Casimir bounds for Cr₈Ni₂ as a 10-site fragment of the simple cubic lattice

Sites 1, 2, 4, 5, 6, 7, 9, 10 are Cr³⁺ (s = 3/2); sites 3, 8 are Ni²⁺ (s = 1). H = Σ J Sᵢ·Sⱼ over 11 bonds (model values, cm⁻¹):
J = 20 on 2–3, 8–9
J = 8 on 1–4, 4–5, 4–7, 6–7, 7–10
J = 4 on 1–2, 2–5, 6–9, 9–10
Bound E₀, the lowest of its 589,824 energies, by splitting H into solvable pieces.

Bounds are rounded outwards (lower ones down, upper ones up). Gaps, the slack and its shares come from the printed numbers.

If H is a sum of pieces, E₀ is at least the sum of their lowest eigenvalues. S(A) sums the spins on the sites A, so S(A)² = Σ s(s+1) + 2Σ Sᵢ·Sⱼ. Two such spins of sizes a and b, coupled to c (written a ⊗ b → c), have S(A)·S(B) = [c(c+1) − a(a+1) − b(b+1)]/2. Images are under the 8 symmetries generated by (6 10), (1 5) and (1 6)(2 9)(3 8)(4 7)(5 10).

Minimizing each bond, E₀ ≥ −4×4×(3/2)×(3/2 + 1) − 5×8×(3/2)×(3/2 + 1) − 2×20×1×(3/2 + 1) = −310. That would need S₄·S(1,5,7) = −3×3.75 = −11.25, below its minimum −8.25.

A star is a site with some of its neighbours. A linear program shares the couplings among stars:
  4 S₂·S(1,3,5) ≥ −4×(3/2)×(4 + 1) = −30; likewise S₉·S(6,8,10)
  4 S₄·S(1,5,7) ≥ −4×(3/2)×(9/2 + 1) = −33; likewise S₇·S(4,6,10)
  4 S₄·S(1,5) ≥ −4×(3/2)×(3 + 1) = −24; likewise S₇·S(6,10)
  16 S₂·S₃ ≥ −16×1×(3/2 + 1) = −40; likewise S₈·S₉
Pairs in several pieces get their full J: 2×4 = 8 on 1–4, 4–7; 16 + 4 = 20 on 2–3 (and pairs equivalent by symmetry). So E₀ ≥ −2×30 − 2×33 − 2×24 − 2×40 = −254. Bicliques such as S(1,5)·S(2,4) gain nothing.

Any state's mean energy bounds E₀ from above. A collinear state with 2, 4, 6, 8, 10 down satisfies every bond and gives −2×30 − 5×18 − 4×9 = −186. In a coupled state Sᵢ acts as gᵢS(A) (projection theorem), with g = 1 at first. Joining A to B adds the energy K times the product S(A)·S(B), where K = Σ J gᵢgⱼ over the bonds between them:
  Align S(1,5) to 3: g = 1/2.
  Align S(6,10) to 3: g = 1/2.
  S₂ with S₃, 3/2 ⊗ 1 → 1/2: product (0.75 − 3.75 − 2)/2 = −2.5, K = 20, energy −50; g scales by (3.75 − 2.5)/0.75 = 5/3 and −2/3.
  S₈ with S₉, 1 ⊗ 3/2 → 1/2: product (0.75 − 2 − 3.75)/2 = −2.5, K = 20, energy −50; g scales by (2 − 2.5)/0.75 = −2/3 and 5/3.
  S(6,10) with S(8,9), 3 ⊗ 1/2 → 5/2: product (8.75 − 12 − 0.75)/2 = −2, K = 2×4×(1/2)×(5/3) = 20/3, energy −40/3; g scales by (12 − 2)/8.75 = 8/7 and −1/7.
  S(1,5) with S(2,3), 3 ⊗ 1/2 → 5/2: product (8.75 − 12 − 0.75)/2 = −2, K = 2×4×(1/2)×(5/3) = 20/3, energy −40/3; g scales by (12 − 2)/8.75 = 8/7 and −1/7.
  S₄ with S(6,8,9,10), 3/2 ⊗ 5/2 → 4: product (20 − 3.75 − 8.75)/2 = 3.75, K = 0, energy 0; g scales by (3.75 + 3.75)/20 = 3/8 and 5/8.
  S(1,2,3,5) with S(4,6,8,9,10), 5/2 ⊗ 4 → 3/2: product (3.75 − 8.75 − 20)/2 = −12.5, K = 2×8×(3/8)×(4/7) = 24/7, energy −300/7; g scales by (8.75 − 12.5)/3.75 = −1 and 2.
  S(1…6,8,9,10) with S₇, 3/2 ⊗ 3/2 → 0: product (0 − 3.75 − 3.75)/2 = −3.75, K = 8×(3/4) + 2×8×(5/7) = 122/7, energy −915/14.
So E₀ ≤ −2×50 − 2×40/3 − 300/7 − 915/14 = −9865/42, with S = 0.

method | certified E₀ | relative gap to −241.74
11 bonds | ≥ −310.00 | 28%
+ 20 stars | ≥ −254.00 | 5.1%
+ 2 bicliques | ≥ −254.00 | 5.1%
+ mixtures of S(A)², S(B)², S(A)·S(B) (0.6 s) | ≥ −254.00 | 5.1%
SDP, ⟨O†O⟩ ≥ 0 for O linear in the spins (17 moments, <0.1 s) | ≥ −319.55 | 32%
SDP, O quadratic (290 moments, 0.2 s) | ≥ −242.24 | 0.21%
collinear | ≤ −186.00 | 23%
coupled | ≤ −234.88 | 2.8%
matrix-product state (22 multiplets kept, S = 0, 0.8 s) | ≤ −241.74 | 0

Uncertified ⟨Sᵢ·Sⱼ⟩, averaged over images, in the matrix-product state (coupled state in brackets): −2.18 (−1.67) on 1–2, −2.87 (−2.68) on 1–4, −2.42 (−2.50) on 2–3, −2.32 (−2.81) on 4–7. The last split's slack, −241.74 + 254 = 12.26, divides among its pieces by how far their means in that state (from unrounded correlations) exceed their minima:
piece | mean | minimum | share with images
4 S₂·S(1,3,5) | −27.11 | −30 | 47%
16 S₂·S₃ | −38.64 | −40 | 22%
4 S₄·S(1,5) | −22.92 | −24 | 18%
4 S₄·S(1,5,7) | −32.19 | −33 | 13%